An acceptor in a spherical valence band under uniaxial strain

The Luttinger parameters are γ₁ = 1 and γ₂ = γ₃ = 0.35. With spin-3/2 matrices J, in effective atomic units, H = 0.9375p² − 0.35(p·J)² + 0.25J_z² − 1/r. Enclose E, the lowest level with F_z = L_z + J_z = 1/2 and odd parity, in the 3D continuum.

Bounds are rounded outwards (lower ones down, upper ones up), and each ε up to which W ≥ 0 is proved is rounded down. Gaps and percentages come from the printed numbers.

The bands' inverse masses are 0.3 and 1.7. At p = 0 the states J_z = 3/2, 1/2, −1/2, −3/2 have energies 0.5625, 0.0625, 0.0625 and 0.5625, so the lowest edge is E₀ = 0.0625. The kinetic energy is ½p·Gp for a 12×12 matrix G, whose symmetric choice has eigenvalues −0.4 (×4), 1.35 (×6) and 2.75 (×2). The momenta commute, so 0.7iε_abc J_c can be added to G_ab for free, which makes them 0.3 (×10) and 4.5 (×2).

The kinetic energy is at least 0.15p², and the sector's lowest Coulomb level has n = 2, so E ≥ −1/(2·0.3·2²) + 0.0625 ≥ −0.3542. From above, the trial function r e^(−λr) with nℓ, m, spin = 2p, 1, −1/2 has ⟨H⟩ = 0.43λ² − 0.5λ + 0.0625, and λ = 0.58 gives E ≤ −0.0828.

To prove E ≥ ε, show that H − ε has no negative eigenvalue. For a share t of the kinetic energy, write H − ε = [t(p² + λ²)/2 − 1/r] + W. The bracket is diagonal in the Sturmians, which are Coulomb functions with the common exponent λ and ⟨1/r⟩ = 1. Its entries are tλn − 1, with n = radial nodes + ℓ + 1, so only the first few are negative. W is a sum of squares ‖Xψ‖². Projecting each Xψ on a few Sturmians can only lower it, and leaves a finite matrix (Bazley–Fox).

Now every square is projected on n ≤ N + 1 and ℓ ≤ max ℓ + 1. The upper bound is Rayleigh–Ritz's on n ≤ N, with its own λ, and both are checked in interval arithmetic.
N | max ℓ | functions | λ | t | lower | upper | gap/binding | seconds, given λ
2 | 1 | 3 | 1.4 | 0.29 | −0.225 | −0.104 | 0.48 | 0.1
3 | 2 | 6 | 1.3 | 0.298 | −0.1978 | −0.120 | 0.31 | 0.1
4 | 3 | 13 | 1.3 | 0.298 | −0.1929 | −0.1848 | 0.032 | 0.09
6 | 5 | 31 | 1.3 | 0.298 | −0.19150 | −0.19046 | 0.0041 | 0.2
8 | 6 | 53 | 1.3 | 0.298 | −0.191333 | −0.19105 | 0.0011 | 0.2
11 | 7 | 102 | 1.3 | 0.298 | −0.191281 | −0.191239 | 1.7e-4 | 0.2
15 | 8 | 162 | 1.3 | 0.298 | −0.1912664 | −0.1912587 | 3.0e-5 | 0.3
21 | 9 | 300 | 1.3 | 0.298 | −0.1912626 | −0.19126125 | 5.3e-6 | 0.6
29 | 11 | 524 | 1.3 | 0.298 | −0.19126169 | −0.19126142 | 1.1e-6 | 2
The binding energy obeys 0.25376142 ≤ E₀ − E ≤ 0.25376169, and relative gaps use its lower end. The earlier lower bound falls short of the best upper one by 64% (heaviest mass).

At N = 15 and ε = −0.1912664, W = ½p·(G − 0.298)p + diag(0.5019564, 0.0019564, 0.0019564, 0.5019564).

Keeping only the lowest angular momenta, at N = 15 and the same λ, with t searched afresh:
max ℓ | its weight in ψ at N = 29 (uncertified) | lower | upper
1 | 0.9328 | −0.228 | −0.121
3 | 0.0662 | −0.19158 | −0.19031
5 | 9.5e-4 | −0.1912691 | −0.191248

At N = 15 and λ = 1.3, a small t leaves more Sturmians with tλn < 1, and a large t makes W ≥ 0 fail sooner:
t | 1/(tλ) | W ≥ 0 is proved up to ε = | lower
0.03 | 25.6 | 0.0371 | none found
0.07 | 11.0 | 0.0033 | −0.19138
0.2 | 3.85 | −0.1065 | −0.191294
0.29 | 2.65 | −0.1826 | −0.1912682
0.298 | 2.58 | −0.1894 | −0.1912664

The best Ritz function's moments (uncertified), with the first trial's in brackets, are ⟨1/r⟩ ≈ 0.660 (0.290), ⟨r⟩ ≈ 2.01 (4.31), ⟨p²⟩ ≈ 1.92 (0.336), ⟨J_z⟩ ≈ −0.230 (−0.500) and ⟨J_z²⟩ ≈ 0.556 (0.250).

Other levels, bounded the same way:
sector | level | lower | upper | level − E ≥ | ≤
F_z = 3/2, even | 1 | −0.47918 | −0.47896 | −0.28792 | −0.28769
F_z = 1/2, even | 1 | −0.79132 | −0.79119 | −0.60006 | −0.59992
F_z = 3/2, odd | 1 | −0.17097 | −0.17096 | 0.02029 | 0.02031

Varying the coefficient of J_z²:
coefficient of J_z² | E₀ | binding at least | at most
0 | 0 | 0.38362 | 0.38363
0.125 | 0.03125 | 0.30336 | 0.30338
0.25 | 0.0625 | 0.25376 | 0.25377
0.5 | 0.125 | 0.20564 | 0.20566
1 | 0.25 | 0.17736 | 0.17738